Frustrating spins 1/2 on a ring of 4 linked triangles

All 12 sites have spin s = 1/2. H = Σ J Sᵢ·Sⱼ over 16 bonds:
J = 2 on 1–12, 3–4, 6–7, 9–10
J = 1 on 1–2, 1–3, 4–5, 4–6, 7–8, 7–9, 10–11, 10–12
J = x on 2–3, 5–6, 8–9, 11–12
As x rises from 0, bound the first point x* at which the ground state's total spin changes.

Bounds are rounded outwards (lower ones down, upper ones up), and the intercepts and slopes of the states' lines are rounded up. Percentages come from the printed bounds.

Write H = A + xB. For x ≤ 0, Lieb–Mattis applies to the sublattices {1,4,7,10} and {2,3,5,6,8,9,11,12}, of spins 4×1/2 = 2 and 8×1/2 = 4, so S = 2. Let E be the lowest energy with S = 2, and F that of the other 6 sectors. Certified diagonalization (<0.1 s) gives, at x = 0:
S | multiplets | energy ≥ | slope ⟨B⟩ ≤
0 | 132 | −6.637 | −0.002
1 | 297 | −6.684 | 0.153
2 | 275 | −6.819 | 0.578
3 | 154 | −4.908 | 0.644
4 | 54 | −2.394 | 0.752
5 | 11 | 0.677 | 0.878
The one sector left out has energy ≥ 3.999.

Split B into solvable pieces:
  S₂·S₃ ≥ −(1/2)×(1/2 + 1) = −0.75; likewise S₅·S₆, S₈·S₉ and S₁₁·S₁₂
So B ≥ −4×0.75 = −3. By Weyl, F ≥ −6.684 − 3x while E's state at x = 0 gives E ≤ −6.818 + 0.578x, so x* ≥ 0.134/3.578 ≥ 0.0374.

E and F are concave, so they lie above their chords and below their states' lines ⟨A⟩ + x⟨B⟩. The spin holds while one of E's lines is under F's chords, and has changed once one of F's lines is under E's chords. A coarse scan first finds the spin changed at x = 0.5, so start there.
x = 0.5: E ≥ −6.593 with line −6.736 + 0.289x, and F ≥ −6.804 (S = 0) with line −6.441 − 0.725x.
  −6.818 + 0.578x minus F's chord is −0.134 at 0 and 0.275 at 0.5, so x* ≥ 0.5×0.134/0.409 ≥ 0.16.
  −6.441 − 0.725x minus E's chord is 0.378 at 0 and −0.2105 at 0.5, so x* ≤ 0.5×0.378/0.5885 ≤ 0.33.
x = 0.2: E ≥ −6.712 with line −6.809 + 0.489x, and F ≥ −6.667 (S = 1) with line −6.668 + 0.012x.
  [0, 0.2] is safe: at worst, at 0.2, −6.711 < −6.667.
  −6.809 + 0.489x minus F's chord is −0.0442 at 0.2 and 0.2395 at 0.5, so x* ≥ 0.2 + 0.3×0.0442/0.2837 ≥ 0.246.
  −6.441 − 0.725x minus E's chord is 0.126 at 0.2 and −0.2105 at 0.5, so x* ≤ 0.2 + 0.3×0.126/0.3365 ≤ 0.313.
x = 0.35: E ≥ −6.645 with line −6.785 + 0.402x, and F ≥ −6.703 (S = 0) with line −6.485 − 0.619x.
  −6.809 + 0.489x minus F's chord is −0.0442 at 0.2 and 0.06515 at 0.35, so x* ≥ 0.2 + 0.15×0.0442/0.10935 ≥ 0.260.
  −6.485 − 0.619x minus E's chord is 0.1032 at 0.2 and −0.05665 at 0.35, so x* ≤ 0.2 + 0.15×0.1032/0.15985 ≤ 0.297.
x = 0.28: E ≥ −6.675 with line −6.798 + 0.445x, and F ≥ −6.669 (S = 1) with line −6.654 − 0.049x.
  [0.2, 0.28] is safe: at worst, at 0.28, −6.673 < −6.669.
  −6.798 + 0.445x minus F's chord is −0.0044 at 0.28 and 0.06075 at 0.35, so x* ≥ 0.28 + 0.07×0.0044/0.06515 ≥ 0.284.
  −6.654 − 0.049x minus E's chord is 0.00728 at 0.28 and −0.02615 at 0.35, so x* ≤ 0.28 + 0.07×0.00728/0.03343 ≤ 0.296.
x = 0.3: E ≥ −6.6656 with line −6.7954 + 0.433x, and F ≥ −6.6729 (S = 0) with line −6.4975 − 0.5843x.
  −6.7954 + 0.433x minus F's chord is −0.00516 at 0.28 and 0.0074 at 0.3, so x* ≥ 0.28 + 0.02×0.00516/0.01256 ≥ 0.2882.
  −6.4975 − 0.5843x minus E's chord is 0.013896 at 0.28 and −0.00719 at 0.3, so x* ≤ 0.28 + 0.02×0.013896/0.021086 ≤ 0.2932.
x = 0.29: E ≥ −6.67 with line −6.7972 + 0.439x, and F ≥ −6.6687 (S = 1) with line −6.6519 − 0.0574x.
  [0.28, 0.29] is safe: at worst, at 0.29, −6.6698 < −6.6687.
  −6.7972 + 0.439x minus F's chord is −0.00119 at 0.29 and 0.0074 at 0.3, so x* ≥ 0.29 + 0.01×0.00119/0.00859 ≥ 0.2913.
  −6.6519 − 0.0574x minus E's chord is 0.001454 at 0.29 and −0.00352 at 0.3, so x* ≤ 0.29 + 0.01×0.001454/0.004974 ≤ 0.2930.
x = 0.294: E ≥ −6.6682 with line −6.7965 + 0.4366x, and F ≥ −6.6694 (S = 0) with line −6.4988 − 0.58x.
  −6.7965 + 0.4366x minus F's chord is −0.001186 at 0.29 and 0.0012604 at 0.294, so x* ≥ 0.29 + 0.004×0.001186/0.0024464 ≥ 0.2919.
  −6.6519 − 0.0574x minus E's chord is 0.001454 at 0.29 and −0.0005756 at 0.294, so x* ≤ 0.29 + 0.004×0.001454/0.0020296 ≤ 0.2929.

So 0.2919 ≤ x* ≤ 0.2929. The width is 0.34% of the lower end, and Weyl's bound reached 13% of that end. To first order in x, S = 0 would cross at (−6.637 + 6.819)/(0.578 + 0.002) ≈ 0.314. Classical spins start to cant near 0.500. Further diagonalization finds a ground state with S = 0 at x = 0.294, 0.5, 1, 1.5, 2, 3, 5 and 10.